Lowest level of a quantum-well structure with 100 meV barriers

In this cross-section the outer rectangles reach to infinity. The inner columns are 6, 4 and 6 nm wide, and the inner rows, from the top, 5, 3 and 6 nm high.

  1    2   [3]   4    5
  6   [7]  [8]   9   10
 11  [12] [13] [14]  15
 16  [17]  18  [19] [20]
 21  [22]  23   24   25

Brackets mark the well material, with V = 0 and effective mass m = 0.35. Elsewhere V = 100 meV and m = 0.4. Bound the lowest level E of −∇·c∇ + V in the plane, where c = (38.1/m) meV·nm², and its binding energy below the continuum of the quantum wells. Then bound the probabilities of some well-occupied rectangles.

Bounds, including those on the binding energy and probabilities, are rounded outwards (lower ones down, upper ones up). Gaps, binding energies and the probabilities' ranges come from the printed bounds.

In meV and nm, c = 108.9 in the well and 95.25 outside. Motion along any one column or row costs at least that line's one-dimensional lowest level ε.

line | well widths | ε ≥
column 1, 6, 11, 16, 21 | no well | 100
column 2, 7, 12, 17, 22 | unbounded | 0
column 3, 8, 13, 18, 23 | unbounded | 0
column 4, 9, 14, 19, 24 | 9 nm | 8.4
column 5, 10, 15, 20, 25 | 6 nm | 15.6
row 1, 2, 3, 4, 5 | 4 nm | 26.9
row 6, 7, 8, 9, 10 | 10 nm | 7.1
row 11, 12, 13, 14, 15 | 16 nm | 3.2
row 16, 17, 18, 19, 20 | 6 nm and unbounded | 0
row 21, 22, 23, 24, 25 | 6 nm | 15.6

The outermost lines put the continuum's edge between 15.6848 and 15.6849. With ε as the potential along the other axis, and the smaller c throughout, the adiabatic bound is E ≥ 4.3 by columns and 4.8 by rows. Hard walls around a 10×8 nm rectangle give E ≤ 108.9×41π²/1600 ≤ 27.6, too high to show binding.

Hersch's method gives each shared border its own number p, and adds p∫ψ² over that border to the energy on one side and −p∫ψ² on the other, which changes nothing in total. Each rectangle then separates into intervals with these Robin coefficients at their ends (c∂ψ/∂n + pψ = 0), and E is at least the lowest rectangle's level. The table gives each interval's two coefficients and its ground state, with rounded constants and coordinates measured within the rectangle, and adds up the exact levels, each rounded down.

rectangle | x ends: ground state | y ends: ground state | level ≥
1 | (open, −36): exp(0.378x) | (−84, open): exp(−0.882y) | 100 − 13.7 − 74.1 = 12.2
2 | (36, −43): cosh(0.452x + 1.2) | (−80, open): exp(−0.840y) | 100 − 19.5 − 67.2 = 13.3
3 | (43, 91): sin(0.450(4−x) + 0.49) | (−32, open): exp(−0.294y) | 22.0 − 9.5 = 12.5
4 | (−91, 90): cosh(0.955(6−x) + 2.6) | (−5, open): exp(−0.0525y) | 100 − 87.0 − 0.3 = 12.7
5 | (−90, open): exp(−0.945x) | (−15, open): exp(−0.157y) | 100 − 85.1 − 2.4 = 12.5
6 | (open, −94): exp(0.987x) | (−3, 84): sin(0.235(5−y) + 0.26) | 100 − 92.8 + 5.2 = 12.4
7 | (94, 1): sin(0.226x + 0.26) | (0, 80): cos(0.249y) | 5.5 + 6.7 = 12.2
8 | (−1, 75): sin(0.286(4−x) + 0.39) | (−2, 32): sin(0.183(5−y) + 0.56) | 8.9 + 3.6 = 12.5
9 | (−75, 15): cosh(0.787(6−x) + 0.20) | (−51, 5): cosh(0.539(5−y) + 0.098) | 100 − 59.1 − 27.8 = 13.1
10 | (−15, open): exp(−0.157x) | (−90, 15): cosh(0.945(5−y) + 0.17) | 100 − 2.4 − 85.1 = 12.5
11 | (open, −92): exp(0.966x) | (4, 3): cos(0.155y − 0.26) | 100 − 88.9 + 2.2 = 13.3
12 | (92, 12): sin(0.273x + 0.31) | (15, 0): cos(0.201(3−y)) | 8.1 + 4.3 = 12.4
13 | (−12, 13): sinh(0.104(4−x) + 1.3) | (61, 2): sin(0.353y + 0.56) | −1.2 + 13.5 = 12.3
14 | (−13, 50): sin(0.0327(6−x) + 0.071) | (2, 51): cos(0.335y − 0.055) | 0.1 + 12.2 = 12.3
15 | (−50, open): exp(−0.525x) | (−76, 90): sinh(0.797(3−y) + 1.2) | 100 − 26.3 − 60.5 = 13.2
16 | (open, −92): exp(0.966x) | (18, −4): sin(0.113y + 0.54) | 100 − 88.9 + 1.2 = 12.3
17 | (92, 63): sin(0.363x + 0.41) | (19, −15): sinh(0.129y + 0.95) | 14.3 − 1.9 = 12.4
18 | (−63, −54): cosh(0.706(4−x) − 1.1) | (2, −61): cosh(0.641y + 0.033) | 100 − 47.5 − 39.2 = 13.3
19 | (54, 17): sin(0.267x + 0.49) | (94, −2): sin(0.208y + 0.24) | 7.7 + 4.6 = 12.3
20 | (−17, open): exp(−0.156x) | (91, 76): sin(0.372y + 0.42) | −2.7 + 15.0 = 12.3
21 | (open, −89): exp(0.934x) | (open, −18): exp(0.189y) | 100 − 83.2 − 3.5 = 13.3
22 | (89, 90): sin(0.379(6−x) + 0.43) | (open, −19): exp(0.175y) | 15.6 − 3.4 = 12.2
23 | (−90, −60): cosh(0.950(4−x) − 0.80) | (open, −2): exp(0.0210y) | 100 − 85.9 − 0.1 = 14.0
24 | (60, 8): sin(0.252x + 0.38) | (open, −94): exp(0.987y) | 100 + 6.0 − 92.8 = 13.2
25 | (−8, open): exp(−0.0840x) | (open, −91): exp(0.955y) | 100 − 0.7 − 87.0 = 12.3

Hence E ≥ 12.2, set by rectangles 1, 7 and 22. Subdividing tightens this. Each row below uses the optimal p on its grid for the lower bound, and Rayleigh–Ritz with piecewise biquadratic functions for the upper one. Those end in exponential tails.

parts per inner side | per open side | numbers p | lower | upper | gap/binding | time
1 | 1 | 40 | 12.47 | 13.67 | 46% | 8 ms
2 | 2 | 180 | 12.84 | 13.18 | 13% | 20 ms
4 | 4 | 760 | 13.025 | 13.109 | 3.2% | 70 ms
8 | 8 | 3120 | 13.080 | 13.101 | 0.81% | 0.4 s
16 | 17 | 13284 | 13.0947 | 13.0999 | 0.20% | 4.9 s

It binds by 2.5849 to 2.5902 meV (the table divides by the first), where the adiabatic bound allows 10.9 and the certificate 3.5.

Add a potential ±v where the ground state has probability P. As a trial state it gives E(±v) ≤ E ± vP, so with E ≤ 13.0999, Hersch's lower bounds on E(+v) and E(−v) confine P.

place | v | E(+v) ≥ | E(−v) ≥ | proved range of P | best trial state
7 | 1 | 13.3216 | 12.8216 | 22.1% to 27.9% | 25.1%
12 | 1 | 13.2868 | 12.8636 | 18.6% to 23.7% | 21.2%
8 | 1 | 13.2281 | 12.9225 | 12.8% to 17.8% | 15.3%
17 | 1 | 13.2194 | 12.9229 | 11.9% to 17.7% | 14.8%
the barrier | 5 | 13.2439 | 12.9061 | 2.8% to 3.9% | 3.4%